Vibrational levels v = 0 to 5 of ¹²¹Sb¹H

The ³Σ⁻ state of ¹²¹Sb¹H, not rotating and with electron spin ignored, is modelled in cm⁻¹ on the whole line by

H = −37.95 d²/dx² + V, V = 24290y² + 1000y³ + 1000y⁴ − 500y⁵, y = 1 − e⁻ˣ < 1.

Here x = 1.5(r − 1.724) for a bond length r in Å, and the reduced mass 0.99949 u gives the kinetic coefficient K = 37.95. V was fitted to CCSD(T)/def2-TZVPP energies from 1.38 to 2.42 Å (rms error 5 cm⁻¹ about its unrounded minimum) and made to keep a single well outside that range; the rounded numbers define H.

Enclose the eigenvalues E₀ < … < E₅. Could a single Morse curve have these 6 levels? All claims are about this model, not about experiment.

Bounds, including derived ones and any figure marked "at least", are rounded outwards (lower ones down, upper ones up). Unless stated otherwise, widths and differences come from the printed numbers.

A lower bound on E₅ from a trial function needs one on E₆ first. The Morse curve M = 24900(y + 0.006)² − 137 lies under V, since V − M ≈ 136.1 − 298.8y − 610y² + 1000y³ + 1000y⁴ − 500y⁵ is never negative for y ≤ 1 (Sturm's theorem). Its levels, 1955.841(v + ½) − 37.95(v + ½)² − 137, are lower bounds by the min–max principle: E₀ ≥ 831.4, E₁ ≥ 2711.3, E₂ ≥ 4515.4, E₃ ≥ 6243.5, E₄ ≥ 7895.7, E₅ ≥ 9472.1 and E₆ ≥ 10972.5.

As trial functions take φ_v = exp(−(25.13 − v)x − 25.53e⁻ˣ) L_v^(50.26 − 2v)(51.06e⁻ˣ), with L a Laguerre polynomial. They are the eigenfunctions of a Morse curve close to 24735(y + 0.00392)², and their mean energies ε and variances σ² are rational. Kato's inequalities, ε − σ²/(β − ε) ≤ E_v ≤ ε + σ²/(ε − α) for E_(v−1) ≤ α < ε < β ≤ E_(v+1), pass each level's best bound so far to its neighbour. Going down, the first step is 9531.387 − 1763/(10972.5 − 9531.387) for E₅. Going up from E₀ ≤ 952.40, the first step is 2805.233 + 1033/1852.833 for E₁.

v | ε | σ² | lower | upper
0 | 952.391 | 507.2 | 952.11 | 952.40
1 | 2805.233 | 1033 | 2804.65 | 2805.80
2 | 4590.242 | 944.1 | 4589.69 | 4590.78
3 | 6306.706 | 746.6 | 6306.25 | 6307.15
4 | 7953.960 | 893.3 | 7953.39 | 7954.51
5 | 9531.387 | 1763 | 9530.16 | 9532.51

Lehmann's method uses all functions at once: if (H − λ)(H − 10972.5) is negative on a j-dimensional space, at least j levels lie between λ and 10972.5, and as at most 6 lie below that, E_(6−j) > λ. Take exp(−(20.13 + k)x − 25.53e⁻ˣ) for k = 0, …, N − 1, which span φ₀ to φ₅ at N = 6. With Ritz values from above, the widths, in parts per million of the fundamental (1853 cm⁻¹), are as follows. The first row is the table above, and the others are taken before rounding. Only the first row's time includes optimizing the exponents.

functions | E₀ | E₁ | E₂ | E₃ | E₄ | E₅ | time
one each | 160 | 620 | 590 | 490 | 600 | 1300 | 500 ms
N = 6 | 0.019 | 0.84 | 13 | 51 | 110 | 520 | 6 ms
N = 10 | <0.001 | <0.001 | <0.001 | <0.001 | 0.13 | 24 | 10 ms
N = 14 | <0.001 | <0.001 | <0.001 | <0.001 | <0.001 | 0.022 | 10 ms

Combining the same 6 functions divides the width by 8400 for E₀, and by 2.5 for E₅. For v = 2 and 3, ε is provably below E_v (by up to 0.057), so the mean alone would have been a false upper bound. The best of these enclosures for ¹²¹Sb¹H, rounded outwards, are:

v | E_v | E_v − 2E_(v−1) + E_(v−2)
0 | [952.1464, 952.1465] | –
1 | [2805.1999, 2805.2000] | –
2 | [4590.2993, 4590.2994] | [−67.9543, −67.9539]
3 | [6306.7252, 6306.7253] | [−68.6737, −68.6733]
4 | [7953.8102, 7953.8103] | [−69.3411, −69.3407]
5 | [9530.9364, 9530.9365] | [−69.9590, −69.9586]

A Morse spectrum has equal second differences, so these levels are not one. Extrapolating it from the lowest three gives 10E₂ − 15E₁ + 6E₀ for v = 5. That lies in [9537.8714, 9537.8745], and is too high by at least 6.9 cm⁻¹.

Gaps and ratios use the printed bounds unless stated. Intermediate decimals and uncertified values are each rounded from full precision.